The anatomy of a DQG certificate for triplet AsBr at 3.3 Å, (12e, 8o)

The bond is stretched from 2.30 to 3.3 Å. H is the Coulomb Hamiltonian of 12 electrons in the 8 natural orbitals of a ³A₂ CASSCF/cc-pVDZ solution, with 28 inner orbitals (14 a₁, 2 a₂, 6 b₁, 6 b₂) kept full. This finite model is defined by its integrals in double precision, and its lower bounds say nothing about the continuum.

Orbitals (C2v labels; main atomic weights):
1 (a₁): Br 4sσ
2 (b₁), 3 (b₂): Br 4pπ
4 (a₁): As 4sσ
5 (a₁): σ; Br 4p 60%, As 4p 40%
6 (b₁), 7 (b₂): As 4pπ
8 (a₁): σ*; As 4p 60%, Br 4p 40%

The determinant Φ with occupations |22222110⟩ and unpaired spins up lies at −4806.4850 hartree. E is H's lowest triplet eigenvalue, in millihartree (mEh) from there, and −E will be called the correlation energy. Which spin and symmetry blocks of the D, Q and G conditions carry the lower bound, and which squares hold its slack?

Energy bounds are rounded outwards (lower ones down, upper ones up). The gaps and percentages that follow come from the printed numbers, except the channels' shares in Φ and Ψ, which are rounded to add up to 100%.

⟨H⟩ is linear in the one- and two-electron density matrices (the moments), so its minimum under conditions that every state obeys is a lower bound, here certified in interval arithmetic. The minimizing moments are called the optimum. With annihilators a, occupations n = a†a and their total N, ⟨B†B⟩ ≥ 0 for any linear combination B of monomials aa (D), a†a† (Q) or a†a (G). For aaa (T1) or a†aa (T2), the three-electron terms cancel in ⟨B†B + BB†⟩ ≥ 0. T2′ is ⟨B†B + CC†⟩ ≥ 0, where C is of type a†aa and B adds single annihilators to it. The moments are averaged over the triplet (Φ's and Ψ's below, too), and obey the sum rules ⟨S²⟩ = 2 and ⟨X(N − 12)⟩ = 0 for X = 1 or a†a. So the 12 electrons form 20 singlet and 46 triplet pairs, and the 4 holes 2 and 4. The singlet operators are P(p,q) = (a_p↑a_q↓ + a_q↑a_p↓)/√2, P(p,p) = a_p↑a_p↓ and C(p,q) = (a†_p↑a_q↑ + a†_p↓a_q↓)/√2, and the triplets are represented by R(p,q) = a_p↑a_q↑ and M(p,q) = a†_p↑a_q↓. Each condition thus splits into a singlet and a triplet channel, which are matrices with a row for each operator.

Full CI (96 ³A₂ functions) gives a state Ψ with the leading weights |22222110⟩ 0.757, |22220112⟩ 0.124, |22221111⟩ 0.112, |21221211⟩ 0.0014, |22121121⟩ 0.0014, |22202112⟩ 0.0011 and occupations 2.000, 1.998, 1.998, 1.997, 1.634, 1.002, 1.002, 0.369. Ψ proves E ≤ −61.9955 and is numerically exact, so a lower bound's gap to that is its own slack. DQG gives E ≥ −66.48 in 0.1 s, a gap of 4.4845 mEh, or 7.2% of the correlation energy.

The multipliers found write H − L = Σ w B†B, with L the bound and w ≥ 0 in mEh, up to the sum rules and the spin average. So in Φ the squares add up to −L = 66.48 mEh. These are the largest, with the leading terms of each normalized B (all such details are uncertified).
block | terms of B that annihilate Φ | its other terms | w | ⟨B†B⟩ in Φ | product
G singlet A₁ | 0.46 C(5,8) − 0.35 C(4,5) − 0.32 C(1,5) + … | 0.35 C(6,6) + 0.35 C(7,7) − 0.25 C(2,2) − 0.25 C(3,3) + 0.21 C(4,4) + … | 492 | 0.043 | 21.2
Q singlet A₁ | 0.58 P†(5,8) − 0.50 P†(5,5) + 0.39 P†(4,8) + … | −0.21 P†(8,8) | 209 | 0.043 | 8.99
G triplet A₁ | 0.65 M(4,4) − 0.45 M(4,5) + 0.33 M(5,8) + … | −0.13 M(8,5) − 0.04 M(6,6) − 0.04 M(7,7) + … | 369 | 0.018 | 6.64
Q singlet A₁ | 0.82 P†(1,1) + 0.30 P†(1,4) − 0.30 P†(1,8) + … | 0.07 P†(8,8) | 799 | 0.0055 | 4.39
That is 62% of the sum.

In Ψ they add up to the gap, and the bound would be exact if every B annihilated Ψ. These are the largest there.
block | terms of B that annihilate Φ | its other terms | w | ⟨B†B⟩ in Ψ | product
G triplet A₁ | 0.65 M(4,4) − 0.45 M(4,5) + 0.33 M(5,8) + … | −0.13 M(8,5) − 0.04 M(6,6) − 0.04 M(7,7) + … | 369 | 0.0022 | 0.812
G triplet A₁ | 0.59 M(4,4) + 0.45 M(4,5) − 0.34 M(4,8) + … | 0.12 M(8,5) + 0.04 M(6,6) + 0.04 M(7,7) + … | 233 | 0.0024 | 0.559
Q triplet A₁ | 0.71 R†(4,8) + 0.60 R†(1,4) − 0.29 R†(5,8) + … | none above 0.01 | 172 | 0.0024 | 0.413
G singlet A₁ | 0.46 C(5,8) − 0.35 C(4,5) − 0.32 C(1,5) + … | 0.35 C(6,6) + 0.35 C(7,7) − 0.25 C(2,2) − 0.25 C(3,3) + 0.21 C(4,4) + … | 492 | 0.00063 | 0.310
That is 47% of the sum.

Each channel's share of those two sums, over all its squares before rounding, and the bound without it:
channel | rows | in Φ | in Ψ | E ≥ without it | factor on the gap
D singlet | 36 | 4% | 13% | −66.78 | ×1.07
D triplet | 28 | < 1% | < 1% | −66.48 | ×1.00
Q singlet | 36 | 35% | 14% | −136.5 | ×16.6
Q triplet | 28 | < 1% | 13% | −70.13 | ×1.81
G singlet | 64 | 45% | 29% | −137.7 | ×16.9
G triplet | 64 | 16% | 31% | −68.51 | ×1.45

Without the G singlet, the optimum violates G, for example on orbitals 7 [As 4pπ] and 8 [σ*]. Take B₁ = a†₇↑a₈↑ and B₂ = a†₇↓a₈↓.
rounded mean of | Ψ | optimum
B₁†B₁ = (1−n₇↑)n₈↑ = n₈↑ − n₇↑n₈↑ | 0.101 | 0.060
B₂†B₂ = (1−n₇↓)n₈↓ = n₈↓ − n₇↓n₈↓ | 0.101 | 0.060
B₁†B₂ = a†₈↑a₇↑a†₇↓a₈↓ = −a†₇↓a†₈↑a₈↓a₇↑ | 0.018 | −0.154
In the last column the cross term's size exceeds the Cauchy–Schwarz limit √(0.060×0.060) = 0.060. For B = B₁ + B₂, ⟨B†B⟩ = 0.060 + 0.060 − 2×0.154 = −0.188, against 0.238 in Ψ.

Without the Q singlet, the optimum violates Q, for example on orbital 2 [Br 4pπ]. For B = a†₂↑a†₂↓, B†B = (1−n₂↑)(1−n₂↓) = 1 − n₂↑ − n₂↓ + n₂↑n₂↓ has the rounded mean 0.000 in Ψ, but −0.086 in that optimum.

Without the Q triplet, the optimum violates Q, for example on orbitals 2 [Br 4pπ] and 5 [σ]. For B = a†₂↑a†₅↑, B†B = (1−n₂↑)(1−n₅↑) = 1 − n₂↑ − n₅↑ + n₂↑n₅↑ has the rounded mean 0.000 in Ψ, but −0.008 in that optimum.

Without the G triplet, the optimum violates G, for example on orbitals 2 [Br 4pπ], 5 [σ] and 6 [As 4pπ]. Take B₁ = a†₅↑a₅↓ and B₂ = a†₂↑a₆↓.
rounded mean of | Ψ | optimum
B₁†B₁ = (1−n₅↑)n₅↓ = n₅↓ − n₅↑n₅↓ | 0.0577 | 0.0022
B₂†B₂ = (1−n₂↑)n₆↓ = n₆↓ − n₂↑n₆↓ | 0.0011 | 0.0012
B₁†B₂ = a†₅↓a₅↑a†₂↑a₆↓ = −a†₂↑a†₅↓a₆↓a₅↑ | 0.0035 | 0.0055
In the last column the cross term's size exceeds the Cauchy–Schwarz limit √(0.0022×0.0012) = 0.0016. For B = B₁ − B₂, ⟨B†B⟩ = 0.0022 + 0.0012 − 2×0.0055 = −0.0076, against 0.0518 in Ψ.

Without the D singlet, the optimum violates D, for example on orbital 6 [As 4pπ]. For B = a₆↓a₆↑, B†B = n₆↑n₆↓ has the mean 0.002 in Ψ, but −0.003 in that optimum.

Dropping a single symmetry block of G gives these lower bounds, and factors on the gap.
symmetry | rows | singlet | triplet
A₁ | 24 | −136.0 (×16.5) | −68.51 (×1.45)
A₂ | 8 | −66.66 (×1.04) | −66.48 (×1.00)
B₁ | 16 | −67.21 (×1.16) | −66.48 (×1.00)
B₂ | 16 | −67.21 (×1.16) | −66.48 (×1.00)

Adding three-index channels to DQG, one at a time:
added | rows | E ≥ | gap closed | seconds
T1 doublet | 168 | −63.424 | 68% | 0.2
T1 quartet | 56 | −66.48 | 0% | 0.1
T2′ doublet | 520 | −62.0179 | 99.5% | 1.2
T2′ quartet | 224 | −64.70 | 40% | 0.2
all four | 968 | −62.0178 | 99.5% | 1.5